The hyperfine ground state of an organic radical with 16 nuclei

A spin 1/2, S₁, has H = Σ A S₁·I (model values, MHz) with 6 × ¹H (I = 1/2, A = 8), 3 × ²H (I = 1, A = 5), 2 × ¹⁹F (I = 1/2, A = −6), 4 × ²H (I = 1, A = −10) and 1 × ¹⁴N (I = 1, A = −24). Bound the lowest energy E₀.

Bounds are rounded outwards (lower ones down, upper ones up), term by term in the sums for δ. Errors come from the printed bounds.

E₀ is at least the sum of the minima of H's parts, and for spins a ≤ b a dot product lies between −a(b+1) and ab. Nucleus by nucleus, E₀ ≥ −6×8×(1/2)×(1/2 + 1) − 3×5×(1/2)×(1 + 1) − 2×6×(1/2)×(1/2) − 4×10×(1/2)×1 − 24×(1/2)×1 = −86.

Call the groups' total spins S₂ to S₆. A star of bonds has no sign problem, so by Perron–Frobenius the ground state has each at its largest size, K = 6×1/2 = 3 for S₂, 3×1 = 3 for S₃, 2×1/2 = 1 for S₄, 4×1 = 4 for S₅ and 1 for S₆. Lieb–Mattis gives its total spin, S = |3 + 3 − 1 − 4 − 1 − 1/2| = 1/2. The collinear state gives E₀ ≤ −(1/2)×(8×3 + 5×3 + 6×1 + 10×4 + 24×1) = −54.5, and group by group E₀ ≥ −8×(1/2)×(3 + 1) − 5×(1/2)×(3 + 1) − 6×(1/2)×1 − 10×(1/2)×4 − 24×(1/2)×1 = −61.

Slice the couplings into nested layers, each with one coupling to a sum of spins S(…):
  3 S₁·S₂ ≥ −3×(1/2)×(3 + 1) = −6
  5 S₁·S(2,3) ≥ −5×(1/2)×(6 + 1) = −17.5
  −6 S₁·S₄ ≥ −6×(1/2)×1 = −3
  −10 S₁·S₅ ≥ −10×(1/2)×4 = −20
  −24 S₁·S₆ ≥ −24×(1/2)×1 = −12
So E₀ ≥ −58.5.

The negative couplings give at least −35, and the positive ones can be treated better. For spin 1/2 and A > 0 the ground state has every group up and the central spin down, mixed with single flip-flops. Its energy is −ΣAK/2 − δ, where the secular equation reads δ = Σ A²K/(2ΣAK + 2δ − A). Here 2ΣAK = 78 and A²K = 8²×3 = 192, 5²×3 = 75. The right side falls with δ, so upper and lower bounds alternate, starting from half the largest A:
  δ ≤ 4 gives δ ≥ 192/78 + 75/81 ≥ 2.461 + 0.925 = 3.386
  δ ≥ 3.386 gives δ ≤ 192/76.772 + 75/79.772 ≤ 2.501 + 0.941 = 3.442
  δ ≤ 3.442 gives δ ≥ 192/76.884 + 75/79.884 ≥ 2.4972 + 0.9388 = 3.436
  δ ≥ 3.436 gives δ ≤ 192/76.872 + 75/79.872 ≤ 2.4977 + 0.9391 = 3.4368
So E₀ ≥ −35 − (78/4 + 3.4368) = −57.9368.

From above, couple spins of sizes a and b to c (a ⊗ b → c), step by step. In a coupled state Sᵢ acts as gᵢS(X) (projection theorem), with g = 1 at first. Joining X to Y adds the energy G times the product S(X)·S(Y), where G = Σ A gᵢgⱼ over the bonds between them:
  Align S(1,4,5,6) to 13/2: g = 1/13 for spin 1/2, 2/13 for spin 1 and 8/13 for spin 4, inner bonds −6×0.5 − 10×2 − 24×0.5 = −35.
  Align S(2,3) to 6: g = 1/2.
  S(1,4,5,6) with S(2,3), 13/2 ⊗ 6 → 1/2: product (0.75 − 48.75 − 42)/2 = −45, G = 8×(1/13)×(1/2) + 5×(1/13)×(1/2) = 0.5, energy −22.5.
So E₀ ≤ −35 − 22.5 = −57.5, with S = 1/2.

Diagonalizing 741 states certifies −57.668 ≤ E₀ ≤ −57.667 MHz. Measured from the upper end, and relative to the 3.167 that it gains below the collinear state, the errors are 895% for nuclei, 105% for groups, 26% for layers, 8.5% for δ and 5.3% for the coupled state. At total Sᶻ = 1/2, ⟨Sᶻ⟩ ≈ 0.171 for S₁, −0.992 for S₂, −0.996 for S₃, 0.416 for S₄, 1.542 for S₅ and 0.360 for S₆, which add up to it apart from rounding.